Testing eight moments of three boson modes

The a are boson annihilation operators. Does any state have these means?
  (a) ⟨a₁⟩ = 0.2, ⟨a₁†a₁⟩ = 0.25, ⟨a₂a₃²⟩ = 0, ⟨a₂†a₂⟩ = 0.3, ⟨a₁a₂a₃²⟩ = 0, ⟨a₂†a₁a₂⟩ = 0.1, ⟨a₃†²a₃²⟩ = 0.8, ⟨a₁†a₂†a₁a₂⟩ = 0.2
  (b) ⟨a₁⟩ = −0.1, ⟨a₁†a₁⟩ = 0.9, ⟨a₂a₃²⟩ = 0, ⟨a₂†a₂⟩ = 0.5, ⟨a₁a₂a₃²⟩ = 0, ⟨a₂†a₁a₂⟩ = 0.05, ⟨a₃†²a₃²⟩ = 0.2, ⟨a₁†a₂†a₁a₂⟩ = 0.05
  (c) ⟨a₁⟩ = −0.22, ⟨a₁†a₁⟩ = 0.02, ⟨a₂a₃²⟩ = −0.5, ⟨a₂†a₂⟩ = 0.04, ⟨a₁a₂a₃²⟩ = 0.7, ⟨a₂†a₁a₂⟩ = 0.7, ⟨a₃†²a₃²⟩ = 0.82, ⟨a₁†a₂†a₁a₂⟩ = 0.5
  (d) ⟨a₁⟩ = 0.85, ⟨a₁†a₁⟩ = 0.75, ⟨a₂a₃²⟩ = 0.4, ⟨a₂†a₂⟩ = 0.65, ⟨a₁a₂a₃²⟩ = 0.5, ⟨a₂†a₁a₂⟩ = 0.25, ⟨a₃†²a₃²⟩ = 0.1, ⟨a₁†a₂†a₁a₂⟩ = 0.65

(a) For A = x₁·a₂† + x₂·a₁†a₂† + x₃·a₃² with real x, every state has ⟨A†A⟩ = xᵀMx ≥ 0. Here Mᵢⱼ is the real part of ⟨Oᵢ†Oⱼ⟩, for the operators O in A. The given means are real, so the adjoint of each operator has the same mean:
  M₁₁ = 1 + ⟨a₂†a₂⟩; M₁₂ = ⟨a₁⟩ + ⟨a₂†a₁a₂⟩; M₁₃ = ⟨a₂a₃²⟩
  M₂₂ = 1 + ⟨a₁†a₁⟩ + ⟨a₂†a₂⟩ + ⟨a₁†a₂†a₁a₂⟩; M₂₃ = ⟨a₁a₂a₃²⟩
  M₃₃ = ⟨a₃†²a₃²⟩
With the given numbers, M = [[1.3, 0.3, 0], [0.3, 1.75, 0], [0, 0, 0.8]]. No principal 2 × 2 minor is negative. Completing squares,
  20xᵀMx = 16x₃² + (2/13)(13x₁ + 3x₂)² + (437/13)x₂².

No square has a negative coefficient, which proves nothing by itself. But the means are those of (2 + a₁† + a₂† − a₃† + 2a₁†a₂† + a₂†a₃† − 2a₃†²)|0⟩, of squared norm 20.

(b) With the given numbers, M = [[1.5, −0.05, 0], [−0.05, 2.45, 0], [0, 0, 0.2]]. Completing squares,
  20xᵀMx = 4x₃² + (1/30)(30x₁ − x₂)² + (1469/30)x₂².

The means pass, and are those of (1 + a₁† − a₂† − a₁†a₂† − 2a₁†² − 2a₂†a₃† − a₂†² − a₃†²)|0⟩, of squared norm 20.

(c) With the given numbers, M = [[1.04, 0.48, −0.5], [0.48, 1.56, 0.7], [−0.5, 0.7, 0.82]]. Completing squares,
  50xᵀMx = (1/41)(−25x₁ + 35x₂ + 41x₃)² + (11/5617)(137x₁ + 169x₂)² − (1070/137)x₂².

The squared forms are independent, so a negative coefficient makes xᵀMx negative for some x, and no state has these means. For example, A = 2a₂† − 2a₁†a₂† + 3a₃² demands 8 − 8⟨a₁⟩ + 4⟨a₁†a₁⟩ + 8⟨a₂†a₂⟩ − 8⟨a₂†a₁a₂⟩ + 12⟨a₂a₃²⟩ − 12⟨a₁a₂a₃²⟩ + 4⟨a₁†a₂†a₁a₂⟩ + 9⟨a₃†²a₃²⟩ ≥ 0, but 8 − 8·(−0.22) + 4·0.02 + 8·0.04 − 8·0.7 + 12·(−0.5) − 12·0.7 + 4·0.5 + 9·0.82 = −0.46.

(d) With the given numbers, M = [[1.65, 1.1, 0.4], [1.1, 3.05, 0.5], [0.4, 0.5, 0.1]]. Completing squares,
  20xᵀMx = 2(4x₁ + 5x₂ + x₃)² + (x₁ − 18x₂)² − 313x₂².

No state has these means: A = a₂† + a₁†a₂† − 6a₃² demands 2 + 2⟨a₁⟩ + ⟨a₁†a₁⟩ + 2⟨a₂†a₂⟩ + 2⟨a₂†a₁a₂⟩ − 12⟨a₂a₃²⟩ − 12⟨a₁a₂a₃²⟩ + ⟨a₁†a₂†a₁a₂⟩ + 36⟨a₃†²a₃²⟩ ≥ 0, but 2 + 2·0.85 + 0.75 + 2·0.65 + 2·0.25 − 12·0.4 − 12·0.5 + 0.65 + 36·0.1 = −0.3.